Which excitation classes a density-matrix bound needs: nitramide (N₂H₂O₂), (8e, 7o)

The model geometry is planar C2v, with these bond lengths in Å: N1–N2 1.35; N2–O1, N2–O2 1.21; N1–H1, N1–H2 1.01. Angles: O1–N2–N1 116°, H1–N1–N2 117°. H is the Coulomb Hamiltonian of 8 electrons in the 7 natural orbitals of a ¹A₁ CASSCF/cc-pVDZ solution, with 12 inner orbitals (7 a₁, 1 b₁, 4 b₂) kept full. This finite model is defined by its integrals in double precision, and its lower bounds say nothing about the continuum.

Orbitals (C2v labels; main atomic weights):
1 (a₁): σ(N–H); N1 2s 37%, H 1s 35%
2 (b₁): π(N–O); O 2p 50%, N2 2p 43%
3 (b₂): σ(N–H); N1 2p 62%, H 1s 36%
4 (a₂): nonbonding π; O 2p 99%
5 (b₁): π*(N–N, N–O); O 2p 48%, N2 2p 44%
6 (b₂): σ*(N–H); H 1s 60%, N1 2p 34%
7 (a₁): σ*(N–H); H 1s 58%, N1 2s 23%

The determinant Φ with occupations |2222000⟩ lies at −259.6580 hartree. E is H's lowest singlet eigenvalue, in millihartree (mEh) from there, and −E will be called the correlation energy. If operators are sorted by whether each index is filled or empty in Φ, which classes tighten the lower bound?

Energy bounds are rounded outwards (lower ones down, upper ones up). The gaps and percentages that follow come from the printed numbers.

⟨H⟩ is linear in the one- and two-electron density matrices (the moments), so its minimum under conditions that every state obeys is a lower bound, here certified in interval arithmetic. The minimizing moments are called the optimum. With annihilators a, occupations n = a†a and their total N, ⟨B†B⟩ ≥ 0 for any linear combination B of monomials aa (D), a†a† (Q) or a†a (G). For aaa (T1) or a†aa (T2), the three-electron terms cancel in ⟨B†B + BB†⟩ ≥ 0. The moments are spin-invariant, and obey the sum rules ⟨X(N − 8)⟩ = ⟨XS_z⟩ = 0 for X = 1 or a†a.

Full CI (136 ¹A₁ functions) gives a state Ψ with the leading weights |2222000⟩ 0.943, |2220200⟩ 0.033, |2022200⟩ 0.0072, |1212011⟩ 0.0068, |2202020⟩ 0.0040, |0222002⟩ 0.0030 and occupations 1.986, 1.985, 1.981, 1.933, 0.083, 0.017, 0.017. Ψ proves E ≤ −79.7689 and is numerically exact, so a lower bound's gap to that is its own slack. DQG gives E ≥ −81.491 in 0.08 s, a gap of 1.7221 mEh, or 2.2% of the correlation energy.

Write o for an annihilator on the filled orbitals 1, 2, 3 and 4, and v for one on the empty 5, 6 and 7. The column Φ has ⟨B†B⟩, or ⟨B†B + BB†⟩, in Φ for a monomial B on distinct spin orbitals. Moments are uncertified. Barring one class of monomials from the B of DQG gives:
class | monomials | Φ | E ≥ without it | factor on the gap
oo (D) | C(8,2) = 28 | 1 | −82.29 | ×1.46
ov (D) | 8×6 = 48 | 0 | −81.618 | ×1.07
vv (D) | C(6,2) = 15 | 0 | −82.30 | ×1.47
o†o† (Q) | C(8,2) = 28 | 0 | −96.69 | ×9.83
o†v† (Q) | 8×6 = 48 | 0 | −82.44 | ×1.55
v†v† (Q) | C(6,2) = 15 | 1 | −95.80 | ×9.31
o†o (G) | 8×8 = 64 | 0 | −100.2 | ×11.9
o†v (G) | 8×6 = 48 | 0 | −168.7 | ×51.6
v†o (G) | 6×8 = 48 | 1 | −168.0 | ×51.2
v†v (G) | 6×6 = 36 | 0 | −98.28 | ×10.7

Without vv, the optimum violates D, for example on orbitals 3 [σ(N–H)] and 6 [σ*(N–H)]. Take B₁ = a₃↓a₃↑ and B₂ = a₆↓a₆↑.
rounded mean of | Ψ | optimum
B₁†B₁ = n₃↑n₃↓ | 0.9867 | 0.9895
B₂†B₂ = n₆↑n₆↓ | 0.0047 | 0.0039
B₁†B₂ = a†₃↑a†₃↓a₆↓a₆↑ | −0.0645 | −0.0738
In the last column the cross term's size exceeds the Cauchy–Schwarz limit √(0.9895×0.0039) = 0.0621. For B = B₁ + 10B₂, ⟨B†B⟩ = 0.9895 + 100×0.0039 − 20×0.0738 = −0.0965, against 0.1667 in Ψ.

Without o†o†, the optimum violates Q, for example on orbitals 2 [π(N–O)], 4 [nonbonding π] and 5 [π*(N–N, N–O)]. Take B₁ = a†₅↑a†₅↓, B₂ = a†₄↑a†₄↓ and B₃ = a†₂↑a†₂↓.
rounded mean of | Ψ | optimum
B₁†B₁ = (1−n₅↑)(1−n₅↓) = 1 − n₅↑ − n₅↓ + n₅↑n₅↓ | 0.958 | 0.925
B₂†B₂ = (1−n₄↑)(1−n₄↓) = 1 − n₄↑ − n₄↓ + n₄↑n₄↓ | 0.034 | 0.039
B₃†B₃ = (1−n₂↑)(1−n₂↓) = 1 − n₂↑ − n₂↓ + n₂↑n₂↓ | 0.007 | 0.016
B₁†B₂ = a₅↓a₅↑a†₄↑a†₄↓ = a†₄↑a†₄↓a₅↓a₅↑ | −0.180 | −0.209
B₁†B₃ = a₅↓a₅↑a†₂↑a†₂↓ = a†₂↑a†₂↓a₅↓a₅↑ | −0.084 | −0.138
B₂†B₃ = a₄↓a₄↑a†₂↑a†₂↓ = a†₂↑a†₂↓a₄↓a₄↑ | 0.016 | −0.026
For B = B₁ + 2B₂ + 2B₃, the last column gives ⟨B†B⟩ = 0.925 + 4×0.039 + 4×0.016 − 4×0.209 − 4×0.138 − 8×0.026 = −0.451, against 0.194 in Ψ.

Without o†v, the optimum violates G, for example on orbitals 1, 3 [σ(N–H)] and 6, 7 [σ*(N–H)]. Take B₁ = a†₇↓a₁↓, B₂ = a†₆↓a₃↓ and B₃ = a†₃↑a₆↑.
rounded mean of | Ψ | optimum
B₁†B₁ = n₁↓(1−n₇↓) = n₁↓ − n₁↓n₇↓ | 0.990 | 0.975
B₂†B₂ = n₃↓(1−n₆↓) = n₃↓ − n₃↓n₆↓ | 0.989 | 0.974
B₃†B₃ = (1−n₃↑)n₆↑ = n₆↑ − n₃↑n₆↑ | 0.007 | 0.025
B₁†B₂ = a†₁↓a₇↓a†₆↓a₃↓ = −a†₁↓a†₆↓a₇↓a₃↓ | −0.006 | 0.000
B₁†B₃ = a†₁↓a₇↓a†₃↑a₆↑ = −a†₁↓a†₃↑a₇↓a₆↑ | 0.048 | 0.155
B₂†B₃ = a†₃↓a₆↓a†₃↑a₆↑ = a†₃↑a†₃↓a₆↓a₆↑ | −0.065 | −0.156
For B = B₁ − B₂ − 5B₃, the last column gives ⟨B†B⟩ = 0.975 + 0.974 + 25×0.025 − 2×0.000 − 10×0.155 − 10×0.156 = −0.536, against 1.036 in Ψ.

Now add one three-index class to DQG. An eigenvalue is the least value of a condition's mean square over B with coefficients of norm 1, here at the DQG optimum (– if above −10⁻⁵).
class | monomials | Φ | eigenvalue | E ≥ | gap closed
ooo (T1) | C(8,3) = 56 | 1 | – | −81.491 | 0%
oov (T1) | C(8,2)×6 = 168 | 0 | −0.0022 | −80.891 | 35%
ovv (T1) | 8×C(6,2) = 120 | 0 | −0.0017 | −80.968 | 30%
vvv (T1) | C(6,3) = 20 | 1 | – | −81.491 | 0%
o†oo (T2) | 8×C(8,2) = 224 | 0 | −0.0029 | −81.458 | 1.9%
o†ov (T2) | 8×8×6 = 384 | 0 | −0.0024 | −80.674 | 47%
o†vv (T2) | 8×C(6,2) = 120 | 1 | – | −81.491 | 0%
v†oo (T2) | 6×C(8,2) = 168 | 1 | – | −81.491 | 0%
v†ov (T2) | 6×8×6 = 288 | 0 | −0.0017 | −80.826 | 39%
v†vv (T2) | 6×C(6,2) = 90 | 0 | −0.00008 | −81.490 | 0.1%

Within o†ov, the DQG optimum violates T2, for example on orbitals 1, 3 [σ(N–H)], 4 [nonbonding π] and 6, 7 [σ*(N–H)]. Take B₁ = a†₄↓a₇↑a₃↑ and B₂ = a†₄↓a₆↑a₁↑ (braces are anticommutators).
rounded mean of | Ψ | DQG
{B₁†, B₁} = n₃↑(1−n₄↓)n₇↑ + (1−n₃↑)n₄↓(1−n₇↑) = n₄↓ − n₃↑n₄↓ + n₃↑n₇↑ − n₄↓n₇↑ | 0.0066 | 0.0102
{B₂†, B₂} = n₁↑(1−n₄↓)n₆↑ + (1−n₁↑)n₄↓(1−n₆↑) | 0.0055 | 0.0016
{B₁†, B₂} = [(1−n₄↓) + n₄↓]a†₃↑a†₇↑a₆↑a₁↑ = a†₃↑a†₇↑a₆↑a₁↑ | 0.0059 | 0.0059
In the last column the cross term's size exceeds the Cauchy–Schwarz limit √(0.0102×0.0016) = 0.0040. For B = B₁ − 2B₂, ⟨B†B + BB†⟩ = 0.0102 + 4×0.0016 − 4×0.0059 = −0.0070, against 0.0050 in Ψ. Alone, this 2×2 block gives E ≥ −81.474, closing 1.0% of the gap.

Two classes in the same B also bring their cross terms. The best six of the 21 pairs within T1 or T2:
pair | their separate shares | E ≥ | gap closed
o†oo with v†ov | 1.9% and 39% | −80.250 | 72%
o†ov with v†ov | 47% and 39% | −80.297 | 69%
o†ov with v†vv | 47% and 0.1% | −80.301 | 69%
o†ov with v†oo | 47% and 0% | −80.399 | 63%
oov with ovv | 35% and 30% | −80.454 | 60%
o†oo with o†ov | 1.9% and 47% | −80.565 | 54%

Across o†oo and v†ov, the DQG optimum violates T2, for example on orbitals 1, 3 [σ(N–H)], 4 [nonbonding π] and 6, 7 [σ*(N–H)]. Take B₁ = a†₇↓a₆↓a₄↑ and B₂ = a†₁↓a₄↑a₃↓.
rounded mean of | Ψ | DQG
{B₁†, B₁} = n₄↑n₆↓(1−n₇↓) + (1−n₄↑)(1−n₆↓)n₇↓ = n₇↓ + n₄↑n₆↓ − n₄↑n₇↓ − n₆↓n₇↓ | 0.0080 | 0.0107
{B₂†, B₂} = (1−n₁↓)n₃↓n₄↑ + n₁↓(1−n₃↓)(1−n₄↑) | 0.0069 | 0.0013
{B₁†, B₂} = −[n₄↑ + (1−n₄↑)]a†₁↓a†₆↓a₇↓a₃↓ = −a†₁↓a†₆↓a₇↓a₃↓ | −0.0059 | −0.0059
In the last column the cross term's size exceeds the Cauchy–Schwarz limit √(0.0107×0.0013) = 0.0037. For B = B₁ + 2B₂, ⟨B†B + BB†⟩ = 0.0107 + 4×0.0013 − 4×0.0059 = −0.0077, against 0.0120 in Ψ. Alone, this 2×2 block gives E ≥ −81.485, closing 0.3% of the gap.

Across o†ov and v†ov, the DQG optimum violates T2, for example on orbitals 1, 3 [σ(N–H)], 4 [nonbonding π], 5 [π*(N–N, N–O)] and 6, 7 [σ*(N–H)]. Take B₁ = a†₅↓a₆↑a₁↓, B₂ = a†₅↓a₇↑a₃↓ and B₃ = a†₄↑a₇↑a₁↑, with {B₁†, B₃} = 0.
rounded mean of | Ψ | DQG
{B₁†, B₁} = n₁↓(1−n₅↓)n₆↑ + (1−n₁↓)n₅↓(1−n₆↑) = n₅↓ − n₁↓n₅↓ + n₁↓n₆↑ − n₅↓n₆↑ | 0.00548 | 0.00860
{B₂†, B₂} = n₃↓(1−n₅↓)n₇↑ + (1−n₃↓)n₅↓(1−n₇↑) | 0.00449 | 0.00133
{B₃†, B₃} = n₁↑(1−n₄↑)n₇↑ + (1−n₁↑)n₄↑(1−n₇↑) | 0.00143 | 0.00004
{B₁†, B₂} = [(1−n₅↓) + n₅↓]a†₁↓a†₆↑a₇↑a₃↓ = a†₁↓a†₆↑a₇↑a₃↓ | 0.00365 | 0.00320
{B₂†, B₃} = −[n₇↑ + (1−n₇↑)]a†₃↓a†₄↑a₅↓a₁↑ = −a†₃↓a†₄↑a₅↓a₁↑ | 0.00001 | 0.00028
For B = B₁ − 2B₂ + 3B₃, the last column gives ⟨B†B + BB†⟩ = 0.00860 + 4×0.00133 + 9×0.00004 − 4×0.00320 − 12×0.00028 = −0.00188, against 0.02159 in Ψ. Alone, this 3×3 block gains next to nothing.

From the best pair, classes are added according to the eigenvalue that they expose at the last optimum.
added | eigenvalue | spin-adapted operators | E ≥ | gap over −E | DQG gap closed | seconds
o†oo, v†ov | −0.0034 | 196 | −80.250 | 0.60% | 72% | 0.2
o†vv | −0.0024 | 244 | −80.093 | 0.41% | 81% | 0.2
o†ov | −0.00057 | 388 | −79.8582 | 0.11% | 95% | 0.5
v†vv | −0.00009 | 424 | −79.8197 | 0.064% | 97% | 0.6
v†oo | −0.00002 | 490 | −79.7989 | 0.038% | 98% | 0.7
ooo, oov, ovv, vvv | not calculated | 637 | −79.7989 | 0.038% | 98% | 0.9

With 31% of the operators, o†oo and v†ov bring 73% of what all of T1 and T2 bring.